Ground-state phase diagram of the Ising model on the triangular lattice

The infinite triangular lattice consists of the integer points (x, y), with metric R² = x² + xy + y². Each site has a spin σ = ±1, and H = Σ J σᵢσⱼ, counting each pair once, with couplings labelled by symmetry class.

class | R² | example | pairs per site
1 | 1 | (0,0) to (1,0) | 3
3 | 4 | (0,0) to (2,0) | 3

Bound the ground-state energy per site, E₀, for all real J₁ and J₃.

With spatial averages C = ⟨σᵢσⱼ⟩, the energy per site is E = 3J₁C₁ + 3J₃C₃. An inequality that holds in every state of a small cluster can be averaged over all the cluster's symmetry images. That makes it a linear constraint on these moments in any configuration, periodic or not. Below, a, b, c, … are the values on a cluster's sites, in order, and brackets give the classes of their pairs.

On the straight row a (0,0), b (1,0), c (2,0) [ab, bc in class 1; ac in 3], ⟨(a−b+c)²⟩ = 3 − 4C₁ + 2C₃ ≥ 1, as the sum is odd, so L₁ = 1 − 2C₁ + C₃ ≥ 0.
On the equilateral triangle a (0,0), b (2,0), c (0,2) [all pairs in class 3], (a+b+c)² ≥ 1 gives L₂ = 1 + 3C₃ ≥ 0.
On (0,0), (1,0), (0,1) [all pairs in class 1], (a+b+c)² ≥ 1 gives L₃ = 1 + 3C₁ ≥ 0.

These, with the obvious 1 − C₃ ≥ 0, enclose a polygon with 4 vertices. As E is linear, its least value at a vertex bounds E₀ from below.

vertex | k with Lₖ = 0 | C₁ | C₃ | E
I | 1 | 1 | 1 | 3J₁ + 3J₃
II | 3 | −1/3 | 1 | 3J₃ − J₁
III | 2, 3 | −1/3 | −1/3 | −J₁ − J₃
IV | 1, 2 | 1/3 | −1/3 | J₁ − J₃

Periodic structures realize these:
I: σ = +1 everywhere.
II: σ = −1 only where y ≡ 0 mod 2 (2-site cell).
III: σ = −1 only where x − y ≡ 0 mod 3 (3-site √3×√3 cell).
IV: σ = −1 only where y ≡ 0, 1 mod 4 (4-site cell).

As all 4 are realized, the bound is always exact. A realized vertex is a ground state wherever no adjacent vertex (in brackets) is lower:
I: J₁ ≤ 0 (II), J₁ + 2J₃ ≤ 0 (IV).
II: J₁ ≥ 0 (I), J₃ ≤ 0 (III).
III: J₃ ≥ 0 (II), J₁ ≥ 0 (IV).
IV: J₁ + 2J₃ ≥ 0 (I), J₁ ≤ 0 (III).

The last table starts from the box in which each moment has its own range, and admits the Lₖ by cluster size. It counts the region's vertices and those that a structure realizes. The searches whose results were kept took 0.6 s.

inequalities | vertices | realized | relative area
none | 4 | 1 | 3.00
up to 3 sites | 4 | 4 | 1.00